From DQG towards DQG+T1+T2, one inequality at a time: HPF⁻, (4e, 4o)

The model geometry is Cs, with these bond lengths in Å: P–F 1.73; P–H 1.46. Angle: H–P–F 96°. H is the Coulomb Hamiltonian of 4 electrons in the 4 natural orbitals of a ¹A′ CASSCF/cc-pVDZ solution, with 11 inner orbitals (8 a′, 3 a″) kept full. This finite model is defined by its integrals in double precision, and its lower bounds say nothing about the continuum.

Orbitals (Cs labels; main atomic weights):
1 (a′): σ(P–F); F 2p 54%, P 3p 30%
2 (a′): σ(P–H); H 1s 42%, P 3p 34%
3 (a′): σ*(P–F, P–H); P 3p 42%, H 1s 29%
4 (a′): σ*(P–F, P–H); P 3p 55%, H 1s 15%, non-valence 21%

The determinant Φ with occupations |2200⟩ lies at −440.7282 hartree. E is H's lowest singlet eigenvalue, in millihartree (mEh) from there, and −E will be called the correlation energy. Starting from the DQG lower bound, how much does each short violated inequality of type T1 or T2 buy?

Energy bounds are rounded outwards (lower ones down, upper ones up). The gaps and percentages that follow come from the printed numbers, and are rounded up where marked ≤.

⟨H⟩ is linear in the one- and two-electron density matrices (the moments), so its minimum under conditions that every state obeys is a lower bound, here certified in interval arithmetic. The minimizing moments are called the optimum. With annihilators a, occupations n = a†a and their total N, ⟨B†B⟩ ≥ 0 for any linear combination B of monomials aa (D), a†a† (Q) or a†a (G). For aaa (T1) or a†aa (T2), the three-electron terms cancel in ⟨B†B + BB†⟩ ≥ 0. The moments are spin-invariant, and obey the sum rules ⟨X(N − 4)⟩ = ⟨XS_z⟩ = 0 for X = 1 or a†a.

Full CI (20 ¹A′ functions) gives a state Ψ with the leading weights |2200⟩ 0.978, |1111⟩ 0.0073, |2020⟩ 0.0042, |0220⟩ 0.0031, |2002⟩ 0.0023, |0202⟩ 0.0020 and occupations 1.979, 1.977, 0.025, 0.019. Ψ proves E ≤ −36.4425 and is numerically exact, so a lower bound's gap to that is its own slack. DQG gives E ≥ −36.647, a gap of 0.56% of the correlation energy, and DQG+T1+T2 gives E ≥ −36.4426 (≤ 0.00028%, in 0.1 s). Each step below finds a few monomials that expose a violation in the last optimum, imposes the condition on all their combinations (a small block of its matrix), and minimizes again. Progress is given as a share of the way from DQG to DQG+T1+T2. Moments are uncertified, and those of the DQG optimum include the occupations 1.979, 1.977, 0.025, 0.019.

Step 1. The optimum violates T2 on orbitals 1 [σ(P–F)], 2 [σ(P–H)] and 3, 4 [σ*(P–F, P–H)]. Take B₁ = a†₁↓a₃↓a₂↑ and B₂ = a†₂↓a₄↓a₂↑ (braces are anticommutators).
rounded mean of | Ψ | DQG
{B₁†, B₁} = (1−n₁↓)n₂↑n₃↓ + n₁↓(1−n₂↑)(1−n₃↓) = n₁↓ − n₁↓n₂↑ − n₁↓n₃↓ + n₂↑n₃↓ | 0.00662 | 0.00791
{B₂†, B₂} = n₂↑(1−n₂↓)n₄↓ + (1−n₂↑)n₂↓(1−n₄↓) | 0.00403 | 0.00330
{B₁†, B₂} = −[n₂↑ + (1−n₂↑)]a†₂↓a†₃↓a₄↓a₁↓ = −a†₂↓a†₃↓a₄↓a₁↓ | −0.00502 | −0.00535
In the last column the cross term's size exceeds the Cauchy–Schwarz limit √(0.00791×0.00330) = 0.00511. For B = 2B₁ + 3B₂, ⟨B†B + BB†⟩ = 4×0.00791 + 9×0.00330 − 12×0.00535 = −0.00286, against 0.00251 in Ψ. Then E ≥ −36.613, up by 0.034, and 17% of the way.

Step 2. The optimum violates T1 on orbitals 1 [σ(P–F)], 2 [σ(P–H)] and 3, 4 [σ*(P–F, P–H)]. Take B₁ = a₃↓a₃↑a₂↑, B₂ = a₄↓a₄↑a₂↑ and B₃ = a₄↓a₃↑a₁↑.
rounded mean of | Ψ | after step 1
{B₁†, B₁} = n₂↑n₃↑n₃↓ + (1−n₂↑)(1−n₃↑)(1−n₃↓) = 1 − n₂↑ − n₃↑ − n₃↓ + n₂↑n₃↑ + n₂↑n₃↓ + n₃↑n₃↓ | 0.00555 | 0.00638
{B₂†, B₂} = n₂↑n₄↑n₄↓ + (1−n₂↑)(1−n₄↑)(1−n₄↓) | 0.00633 | 0.00608
{B₃†, B₃} = n₁↑n₃↑n₄↓ + (1−n₁↑)(1−n₃↑)(1−n₄↓) | 0.00481 | 0.00449
{B₁†, B₂} = [n₂↑ + (1−n₂↑)]a†₃↑a†₃↓a₄↓a₄↑ = a†₃↑a†₃↓a₄↓a₄↑ | 0.00531 | 0.00577
{B₁†, B₃} = [n₃↑ + (1−n₃↑)]a†₂↑a†₃↓a₄↓a₁↑ = a†₂↑a†₃↓a₄↓a₁↑ | 0.00485 | 0.00514
{B₂†, B₃} = [n₄↓ + (1−n₄↓)]a†₂↑a†₄↑a₃↑a₁↑ = a†₂↑a†₄↑a₃↑a₁↑ | 0.00404 | 0.00371
For B = 4B₁ − 2B₂ − 3B₃, the last column gives ⟨B†B + BB†⟩ = 16×0.00638 + 4×0.00608 + 9×0.00449 − 16×0.00577 − 24×0.00514 + 12×0.00371 = −0.00435, against 0.00453 in Ψ. Then E ≥ −36.583, up by 0.030, and 31% of the way.

Step 3. The optimum violates T1 on orbitals 1 [σ(P–F)], 2 [σ(P–H)] and 3, 4 [σ*(P–F, P–H)]. Take B₁ = a₄↑a₁↓a₁↑, B₂ = a₃↑a₂↓a₂↑ and B₃ = a₃↑a₂↑a₁↓, with {B₁†, B₂} = 0.
rounded mean of | Ψ | after step 2
{B₁†, B₁} = n₁↑n₁↓n₄↑ + (1−n₁↑)(1−n₁↓)(1−n₄↑) = 1 − n₁↑ − n₁↓ − n₄↑ + n₁↑n₁↓ + n₁↑n₄↑ + n₁↓n₄↑ | 0.00661 | 0.00721
{B₂†, B₂} = n₂↑n₂↓n₃↑ + (1−n₂↑)(1−n₂↓)(1−n₃↑) | 0.00661 | 0.00720
{B₃†, B₃} = n₁↓n₂↑n₃↑ + (1−n₁↓)(1−n₂↑)(1−n₃↑) | 0.00402 | 0.00368
{B₁†, B₃} = −[n₁↓ + (1−n₁↓)]a†₁↑a†₄↑a₃↑a₂↑ = −a†₁↑a†₄↑a₃↑a₂↑ | −0.00502 | −0.00515
{B₂†, B₃} = −[n₂↑n₃↑ − (1−n₂↑)(1−n₃↑)]a†₂↓a₁↓ = (1 − n₂↑ − n₃↑)a†₂↓a₁↓ | 0.00114 | 0.00094
For B = 4B₁ − B₂ + 6B₃, the last column gives ⟨B†B + BB†⟩ = 16×0.00721 + 0.00720 + 36×0.00368 − 48×0.00515 − 12×0.00094 = −0.00344, against 0.00245 in Ψ. Then E ≥ −36.540, up by 0.043, and 52% of the way.

Step 4. The optimum violates T1 on orbitals 1 [σ(P–F)], 2 [σ(P–H)] and 3, 4 [σ*(P–F, P–H)]. Take B₁ = a₄↑a₂↓a₂↑, B₂ = a₃↑a₁↓a₁↑ and B₃ = a₄↑a₁↓a₁↑, with {B₁†, B₂} = 0.
rounded mean of | Ψ | after step 3
{B₁†, B₁} = n₂↑n₂↓n₄↑ + (1−n₂↑)(1−n₂↓)(1−n₄↑) = 1 − n₂↑ − n₂↓ − n₄↑ + n₂↑n₂↓ + n₂↑n₄↑ + n₂↓n₄↑ | 0.00739 | 0.00675
{B₂†, B₂} = n₁↑n₁↓n₃↑ + (1−n₁↑)(1−n₁↓)(1−n₃↑) | 0.00739 | 0.00673
{B₃†, B₃} = n₁↑n₁↓n₄↑ + (1−n₁↑)(1−n₁↓)(1−n₄↑) | 0.00661 | 0.00671
{B₁†, B₃} = [n₄↑ + (1−n₄↑)]a†₂↑a†₂↓a₁↓a₁↑ = a†₂↑a†₂↓a₁↓a₁↑ | 0.00440 | 0.00438
{B₂†, B₃} = [n₁↑n₁↓ − (1−n₁↑)(1−n₁↓)]a†₃↑a₄↑ = −(1 − n₁↑ − n₁↓)a†₃↑a₄↑ | 0.00533 | 0.00527
For B = 2B₁ + 2B₂ − 3B₃, the last column gives ⟨B†B + BB†⟩ = 4×0.00675 + 4×0.00673 + 9×0.00671 − 12×0.00438 − 12×0.00527 = −0.00149, against 0.00185 in Ψ. Then E ≥ −36.533, up by 0.007, and 56% of the way.

Step 5. The optimum violates T1 on orbitals 1 [σ(P–F)], 2 [σ(P–H)] and 3, 4 [σ*(P–F, P–H)]. Take B₁ = a₃↓a₃↑a₂↑, B₂ = a₄↑a₃↓a₂↑ and B₃ = a₄↓a₃↑a₁↑, with {B₂†, B₃} = 0.
rounded mean of | Ψ | after step 4
{B₁†, B₁} = n₂↑n₃↑n₃↓ + (1−n₂↑)(1−n₃↑)(1−n₃↓) = 1 − n₂↑ − n₃↑ − n₃↓ + n₂↑n₃↑ + n₂↑n₃↓ + n₃↑n₃↓ | 0.005549 | 0.005717
{B₂†, B₂} = n₂↑n₃↓n₄↑ + (1−n₂↑)(1−n₃↓)(1−n₄↑) | 0.004807 | 0.004836
{B₃†, B₃} = n₁↑n₃↑n₄↓ + (1−n₁↑)(1−n₃↑)(1−n₄↓) | 0.004806 | 0.004826
{B₁†, B₂} = −[n₂↑n₃↓ − (1−n₂↑)(1−n₃↓)]a†₃↑a₄↑ = (1 − n₂↑ − n₃↓)a†₃↑a₄↑ | 0.001735 | 0.001789
{B₁†, B₃} = [n₃↑ + (1−n₃↑)]a†₂↑a†₃↓a₄↓a₁↑ = a†₂↑a†₃↓a₄↓a₁↑ | 0.004852 | 0.004993
For B = 3B₁ − B₂ − 3B₃, the last column gives ⟨B†B + BB†⟩ = 9×0.005717 + 0.004836 + 9×0.004826 − 6×0.001789 − 18×0.004993 = −0.000885, against 0.000256 in Ψ. Then E ≥ −36.528, up by 0.005, and 58% of the way.

Step 6. The optimum violates T1 on orbitals 1 [σ(P–F)], 2 [σ(P–H)] and 3, 4 [σ*(P–F, P–H)]. Take B₁ = a₂↑a₁↓a₁↑, B₂ = a₄↓a₄↑a₂↑, B₃ = a₃↓a₃↑a₂↑ and B₄ = a₄↑a₃↓a₂↑.
rounded mean of | Ψ | after step 5
{B₁†, B₁} = n₁↑n₁↓n₂↑ + (1−n₁↑)(1−n₁↓)(1−n₂↑) = 1 − n₁↑ − n₁↓ − n₂↑ + n₁↑n₁↓ + n₁↑n₂↑ + n₁↓n₂↑ | 0.97822 | 0.97845
{B₂†, B₂} = n₂↑n₄↑n₄↓ + (1−n₂↑)(1−n₄↑)(1−n₄↓) | 0.00633 | 0.00592
{B₃†, B₃} = n₂↑n₃↑n₃↓ + (1−n₂↑)(1−n₃↑)(1−n₃↓) | 0.00555 | 0.00567
{B₄†, B₄} = n₂↑n₃↓n₄↑ + (1−n₂↑)(1−n₃↓)(1−n₄↑) | 0.00481 | 0.00488
{B₁†, B₂} = [n₂↑ + (1−n₂↑)]a†₁↑a†₁↓a₄↓a₄↑ = a†₁↑a†₁↓a₄↓a₄↑ | −0.04456 | −0.04198
{B₁†, B₃} = [n₂↑ + (1−n₂↑)]a†₁↑a†₁↓a₃↓a₃↑ = a†₁↑a†₁↓a₃↓a₃↑ | −0.05520 | −0.05650
{B₁†, B₄} = [n₂↑ + (1−n₂↑)]a†₁↑a†₁↓a₄↑a₃↓ = a†₁↑a†₁↓a₄↑a₃↓ | −0.02634 | −0.02862
{B₂†, B₃} = [n₂↑ + (1−n₂↑)]a†₄↑a†₄↓a₃↓a₃↑ = a†₄↑a†₄↓a₃↓a₃↑ | 0.00531 | 0.00517
{B₂†, B₄} = −[n₂↑n₄↑ − (1−n₂↑)(1−n₄↑)]a†₄↓a₃↓ = (1 − n₂↑ − n₄↑)a†₄↓a₃↓ | 0.00360 | 0.00361
{B₃†, B₄} = −[n₂↑n₃↓ − (1−n₂↑)(1−n₃↓)]a†₃↑a₄↑ = (1 − n₂↑ − n₃↓)a†₃↑a₄↑ | 0.00174 | 0.00173
For B = B₁ − 23B₂ + 25B₃ + 13B₄, the last column gives ⟨B†B + BB†⟩ = 0.97845 + 529×0.00592 + 625×0.00567 + 169×0.00488 + 46×0.04198 − 50×0.05650 − 26×0.02862 − 1150×0.00517 − 598×0.00361 + 650×0.00173 = −0.13922, against 0.08505 in Ψ. Then E ≥ −36.507, up by 0.021, and 68% of the way.

Step 7. The optimum violates T1 on orbitals 1 [σ(P–F)], 2 [σ(P–H)] and 4 [σ*(P–F, P–H)]. For B = a₄↓a₂↑a₁↑, {B†, B} = n₁↑n₂↑n₄↓ + (1−n₁↑)(1−n₂↑)(1−n₄↓) = 1 − n₁↑ − n₂↑ − n₄↓ + n₁↑n₂↑ + n₁↑n₄↓ + n₂↑n₄↓ has the mean 0.000006 in Ψ, but −0.000017 in that optimum. Then E ≥ −36.506, up by 0.001, and 69% of the way.

Step 8. The optimum violates T1 on orbitals 1 [σ(P–F)], 2 [σ(P–H)] and 3, 4 [σ*(P–F, P–H)]. Take B₁ = a₄↑a₃↓a₃↑, B₂ = a₄↑a₂↓a₂↑, B₃ = a₄↑a₁↓a₁↑ and B₄ = a₃↑a₂↓a₂↑, with {B₃†, B₄} = 0.
rounded mean of | Ψ | after step 7
{B₁†, B₁} = n₃↑n₃↓n₄↑ + (1−n₃↑)(1−n₃↓)(1−n₄↑) = 1 − n₃↑ − n₃↓ − n₄↑ + n₃↑n₃↓ + n₃↑n₄↑ + n₃↓n₄↑ | 0.978224 | 0.978452
{B₂†, B₂} = n₂↑n₂↓n₄↑ + (1−n₂↑)(1−n₂↓)(1−n₄↑) | 0.007390 | 0.007203
{B₃†, B₃} = n₁↑n₁↓n₄↑ + (1−n₁↑)(1−n₁↓)(1−n₄↑) | 0.006610 | 0.006704
{B₄†, B₄} = n₂↑n₂↓n₃↑ + (1−n₂↑)(1−n₂↓)(1−n₃↑) | 0.006612 | 0.006694
{B₁†, B₂} = [n₄↑ + (1−n₄↑)]a†₃↑a†₃↓a₂↓a₂↑ = a†₃↑a†₃↓a₂↓a₂↑ | −0.064151 | −0.064058
{B₁†, B₃} = [n₄↑ + (1−n₄↑)]a†₃↑a†₃↓a₁↓a₁↑ = a†₃↑a†₃↓a₁↓a₁↑ | −0.055197 | −0.056545
{B₁†, B₄} = [n₃↑ + (1−n₃↑)]a†₃↓a†₄↑a₂↓a₂↑ = a†₃↓a†₄↑a₂↓a₂↑ | 0.024140 | 0.023520
{B₂†, B₃} = [n₄↑ + (1−n₄↑)]a†₂↑a†₂↓a₁↓a₁↑ = a†₂↑a†₂↓a₁↓a₁↑ | 0.004404 | 0.004477
{B₂†, B₄} = [n₂↑n₂↓ − (1−n₂↑)(1−n₂↓)]a†₄↑a₃↑ = −(1 − n₂↑ − n₂↓)a†₄↑a₃↑ | −0.005331 | −0.005309
For B = B₁ + 37B₂ − 18B₃ + 27B₄, the last column gives ⟨B†B + BB†⟩ = 0.978452 + 1369×0.007203 + 324×0.006704 + 729×0.006694 − 74×0.064058 + 36×0.056545 + 54×0.023520 − 1332×0.004477 − 1998×0.005309 = −0.113957, against 0.082934 in Ψ. Then E ≥ −36.501, up by 0.005, and 71% of the way.

Some later steps, taken in the same way:
step | type | the block's lowest eigenvalue | E ≥ | of the way | gap over −E
10 | T1 | −0.000014 | −36.496 | 74% | 0.15%
15 | T1 | −0.000008 | −36.481 | 81% | 0.11%
20 | T1 | −0.000005 | −36.473 | 85% | 0.084%
30 | T1 | −0.000004 | −36.468 | 88% | 0.070%
34 | T1 | −0.000002 | −36.466 | 89% | 0.064%

At step 10, withdrawing the block of step 1, 2, 3, 4, 5, 6, 7 or 8 would cost under 0.001, under 0.001, 0.014, under 0.001, 0.001, 0.011, 0.001 or 0.005 mEh. After step 34 the search finds nothing more to add. After step 34, the whole matrices still have an eigenvalue of −0.00003 in T1 and −0.00006 in T2.